The occupation of π₅ in bromobenzene from energy bounds alone

Bromobenzene, C₆H₅Br, is the planar ring C(Br)–CH–CH–CH–CH–CH, numbered 1 to 6 in that order, with Br7 on C1. The ring atoms lie on a circle in the yz plane, with z pointing from its centre to C1 and numbers increasing from +z towards +y, and outside bonds are radial. Its bonds, and their symmetric copies, are C1–C2 = 1.40, C2–C3 = 1.40, C3–C4 = 1.40, C1–Br7 = 1.91 and C–H = 1.09 Å. Ĥ is the Coulomb Hamiltonian of 8 π electrons (68 more are frozen) in 7 orbitals: π₁² π₂² π₃² π₄² of Hartree–Fock (RHF) in cc-pVDZ, and the 3 virtual π combinations closest to the STO-3G space. Its rounded integrals define a finite-basis problem, not the continuum one. Energies are in mEh, with totals counted from E(RHF) = −2802.522 Eh. The Fock levels are π₁ −528 (24% on C1), π₂ −436 (67% on Br7), π₃ −350, π₄ −333 (26% on C4), π₅ 217, π₆ 224 and π₇ 445. Percentages are uncertified weights of orbitals on atoms and, below, of vectors in excitations i → a of the RHF determinant (only the largest are listed).

ψ is the lowest of 260 ¹A₁ states (in C₂v), and A is the occupation of π₅, the number of electrons in that orbital. Operators are projected on these states. Enclose ⟨A⟩ in ψ from the concavity of the lowest energy of Ĥ + λA, using a sharp floor under the second level and these trial states, found anew at each λ in fixed orbitals: configuration interaction truncated by excitation rank. Bounds are rounded outwards. Widths are taken from the printed bounds; other table entries, intermediate steps and diagnostics use unrounded values.

As exceptions, the worked example's bounds on ⟨A⟩, its δ, each λ* and ratios quoted in the text come from the printed numbers. The Ritz bound U is rounded up, and Temple's L down.

The RHF value is 0. A's spectrum lies between A₋ = 0 and A₊ = 2. With ψ as a trial state, the lowest ¹A₁ level of Ĥ + λA obeys E₀(λ) ≤ E₀(0) + λ⟨A⟩. So ⟨A⟩ is enclosed by a Ritz bound U ≥ E₀(0) and Temple's L = E − σ²/(β − E) ≤ E₀(±λ), where E and σ are a trial state's mean energy and spread. β is the second level (at λ = 0, 21% π₁ → π₅) rounded down, and is proved by an untimed Cholesky factorization after lifting the lowest state. λ is in mEh.

CISD (51 functions) has U = −63.1. At λ = 500, L = −46.36 − 54.450²/(355 + 46.36) ≈ −53.8, so ⟨A⟩ ≥ (−53.8 + 63.1)/500 ≈ 0.01. At λ = −100, L = −71.65 − 83.707²/(196 + 71.65) ≈ −97.9, so ⟨A⟩ ≤ (−63.1 + 97.9)/100 ≈ 0.35.
λ | E | σ | β | L | ⟨A⟩
−500 | −451.4 | 207 | −347 | −861.0 | ≤ 1.60
−200 | −87.7 | 103 | 59 | −159.7 | ≤ 0.49
−100 | −71.7 | 83.7 | 196 | −97.9 | ≤ 0.35
−50 | −66.9 | 78.1 | 255 | −85.9 | ≤ 0.46
−20 | −64.5 | 75.4 | 286 | −80.8 | ≤ 0.89
0 | −63.1 | 73.8 | 306 | −77.9 | –
100 | −57.6 | 67.4 | 340 | −69.1 | ≥ −0.06
200 | −53.7 | 62.8 | 346 | −63.6 | ≥ −0.01
500 | −46.4 | 54.5 | 355 | −53.8 | ≥ 0.01
1000 | −40.4 | 47.9 | 361 | −46.1 | ≥ 0.01
2000 | −35.2 | 42.8 | 366 | −39.8 | ≥ 0.01

Summed over excited states, the uncertified curvature −E₀″(0) is χ = 2×0.202²/542 (30% π₃ π₄ → π₅ π₆) + 2×0.0894²/549 (46% π₁ → π₅) + 2×0.138²/646 (46% π₃² → π₆²) + 2×0.0832²/860 (9.1% π₁ π₂ → π₆²) + … ≈ 0.000359. If the uncertainty δ = U − L(0) = 14.8 and χ stayed constant, ±λ would give a width of 2δ/λ + χλ, which is least, 0.21, at λ* = √(29.6/0.000359) ≈ 290. At the two best λ, though, E − L is 7.4 and 26. Of the actual 0.34, rounding aside, about 65% comes from the errors of L, 20% from curvature and the rest from the error of U. Upper bounds E cannot replace L: doing so at λ = ±50 would claim [0.0603, 0.0746], and miss the true 0.0797.

For each trial space, trying round λ in a range set by λ*, the excitation gap and A's spread, and with the width in units of 0.0797, the distance from RHF's 0 to the uncertified true 0.0797:
trial | dimension | ms each | δ | λ* | best λ tried | lower | upper | width
RHF | 1 | <0.1 | 170 | 970 | 2000, −100 | A₋ | A₊ | 25
CISD | 51 | 0.4 | 15 | 290 | 500, −100 | 0.01 | 0.35 | 4.3
CISDT | 134 | 1 | 12 | 260 | 500, −100 | 0.02 | 0.31 | 3.6
CISDTQ | 222 | 4 | 0.21 | 34 | 50, −20 | 0.068 | 0.096 | 0.35
CISDTQ5 | 253 | 4 | 0.20 | 33 | 50, −20 | 0.068 | 0.095 | 0.34

From CISD to CISDTQ5, δ shrinks 75-fold and the width 13-fold. The largest changes of occupation from RHF are π₃ −0.078, π₄ −0.066, π₅ +0.080, π₆ +0.079 and π₇ +0.033 (uncertified).